Order of two Bloch levels at Γ in a rectangular lattice with plane group pm

A particle in the infinite continuum has H = −∇² + V, with

V = −0.5 C₁ + 0.4 C₂ + 0.4 C₃
C₁ = sin y
C₂ = cos x
C₃ = cos x cos y

The coordinates are the phases bᵢ·r of the cell's reciprocal basis, so ∇² = ∂x² + 0.75∂y², with energies in units of ħ²b₁²/2m. Reciprocal vectors G = (h, j) have integer entries, and |G|² = h² + 0.75j².

At Bloch vector k = (0, 0), sector A is even under (x, y) → (−x, y). Sector B is odd under (−x, y). Bound their lowest levels, E_A and E_B, and Δ = E_B − E_A.

Bounds are rounded outwards (lower ones down, upper ones up). Percentages and bounds on Δ come from the printed numbers.

Term by term V ≥ −(0.5×1 + 0.4×1 + 0.4×1) = −1.3, and subdividing the cell proves V ≥ v = −1.05.

Sector A has symmetrized waves of kinetic energy 0, 0.75, 0.75, …, of which seven are needed.

function | kinetic energy t | mean square
f₁ = 1 | 0 | 1
f₂ = sin y | 0.75 | 1/2
f₃ = cos x | 1 | 1/2
f₄ = cos x cos y | 1.75 | 1/4
f₅ = cos x sin y | 1.75 | 1/4
f₆ = cos 2y | 3 | 1/2
f₇ = cos x sin 2y | 4 | 1/4

C₁f₁ = f₂
C₂f₁ = f₃
C₃f₁ = f₄
Vf₁ = −0.5 f₂ + 0.4 f₃ + 0.4 f₄
C₁f₂ = (1/2) f₁ − (1/2) f₆
C₂f₂ = f₅
C₃f₂ = (1/2) f₇
Vf₂ = −0.25 f₁ + 0.4 f₅ + 0.25 f₆ + 0.2 f₇

So f₁ has energy θ = 0, and squared couplings (after normalization) w₂ = 0.5²/2 = 0.125, w₃ = 0.4²/2 = 0.08 and w₄ = 0.4²/4 = 0.04. Orthogonal to f₁ and f₂, H ≥ t + v ≥ 0.75 − 1.05 = −0.3. So E = −0.392 is a lower bound if the Schur complement of H − E on f₁ and f₂ is nonnegative. Each other function lowers that by at most the product of its couplings over t + v − E, which leaves [[a, b], [b, c]], with
a = 0.392 − 0.08/0.342 − 0.04/1.092 ≥ 0.1214
c = 0.571 − 0.04/1.092 − 0.03125/2.342 − 0.01/3.342 ≥ 0.518
b = −0.25
As a > 0 and ac ≥ b², E_A ≥ −0.392. From above, f₁ + u f₂ has energy (−0.5 u + 0.375 u²)/(1 + 0.5 u²), and u = 0.56 gives E_A ≤ −0.140.

Sector B starts at t = 1, 1.75, 1.75, …, of which seven are needed.

function | t | mean square
g₁ = sin x | 1 | 1/2
g₂ = sin x sin y | 1.75 | 1/4
g₃ = sin 2x | 4 | 1/2
g₄ = sin x cos 2y | 4 | 1/4
g₅ = sin 2x sin y | 4.75 | 1/4
g₆ = sin 2x cos y | 4.75 | 1/4
g₇ = sin 2x sin 2y | 7 | 1/4

C₁g₁ = g₂
C₂g₁ = (1/2) g₃
C₃g₁ = (1/2) g₆
Vg₁ = −0.5 g₂ + 0.2 g₃ + 0.2 g₆
C₁g₂ = (1/2) g₁ − (1/2) g₄
C₂g₂ = (1/2) g₅
C₃g₂ = (1/4) g₇
Vg₂ = −0.25 g₁ + 0.25 g₄ + 0.2 g₅ + 0.1 g₇

Here θ = 1, and w₂ = 0.5²/2 = 0.125, w₃ = 0.2² = 0.04 and w₆ = 0.2²/2 = 0.02. Keeping g₁ and g₂, with E = 0.699 below 1.75 − 1.05:
a = 0.301 − 0.04/2.251 − 0.02/3.001 ≥ 0.2765
c = 0.5255 − 0.03125/2.251 − 0.02/3.001 − 0.005/5.251 ≥ 0.504
b = −0.25
As a > 0 and ac ≥ b², E_B ≥ 0.699. From above, g₁ + u g₂ has energy (1 − 0.5 u + 0.875 u²)/(1 + 0.5 u²), and u = 0.56 gives E_B ≤ 0.860.

So far 0.839 ≤ Δ ≤ 1.252, which already puts A lower. Now let P project on a sector's n functions of least kinetic energy, listed above or not. Ritz's upper bound ignores the rest. Schur's lower bound keeps the couplings to them, but lowers V to −1.05 among them. Aronszajn's lowers W = V + 1.05 ≥ 0 to WP(PWP)⁻¹PW, and also bounds the second level, which Temple's inequality needs.

sector | n | Ritz (upper) | Schur | Aronszajn | Temple | (upper − best lower)/splitting | time
A | 1 | 0.00 | −0.60 | −0.49 | no bound | 45% | 8 ms
A | 3 | −0.14 | −0.42 | −0.35 | −0.59 | 19% | 18 ms
A | 8 | −0.2388 | −0.2431 | −0.2427 | −0.2561 | 0.36% | 30 ms
A | 19 | −0.2421101 | −0.2421162 | −0.2421161 | −0.2421763 | 0.00056% | 14 ms
B | 1 | 1.00 | 0.45 | 0.54 | no bound | 43% | 7 ms
B | 3 | 0.860 | 0.830 | 0.832 | 0.776 | 2.6% | 12 ms
B | 8 | 0.83916 | 0.83862 | 0.83864 | 0.83582 | 0.048% | 20 ms
B | 19 | 0.83870958 | 0.83870944 | 0.83870944 | 0.83870736 | 1.3×10⁻⁵% | 13 ms

Hence 1.08081954 ≤ Δ ≤ 1.08082568, and A is lower. Among all the levels at this k (uncertified), E_A is band 1 and E_B is band 4.

First-order perturbation theory gives Δ = 1. Second order gives 0 − 0.125/0.75 − 0.08/1 − 0.04/1.75 ≈ −0.2695 for A, which is provably too low, by about 2.5% of |Δ|. For B it gives 1 − 0.125/0.75 − 0.04/3 − 0.02/3.75 ≈ 0.8147, which is provably too low, by about 2.2% of |Δ|.

Against E_B ≈ 0.8387095, at n = 8 the Ritz value, 0.8391513, is 0.0004418 too high and the Schur bound, 0.8386255, is 0.0000840 too low. The omitted part of the state has mean kinetic energy 7.3 and mean potential −0.1 (uncertified), where the bound assumes −1.05. Giving every omitted function the least of their kinetic energies, 7, makes the Schur bound 0.8385867, which multiplies its error by 1.5. Using the floor −1.3 instead makes the Schur bound 0.8385996, which multiplies its error by 1.3.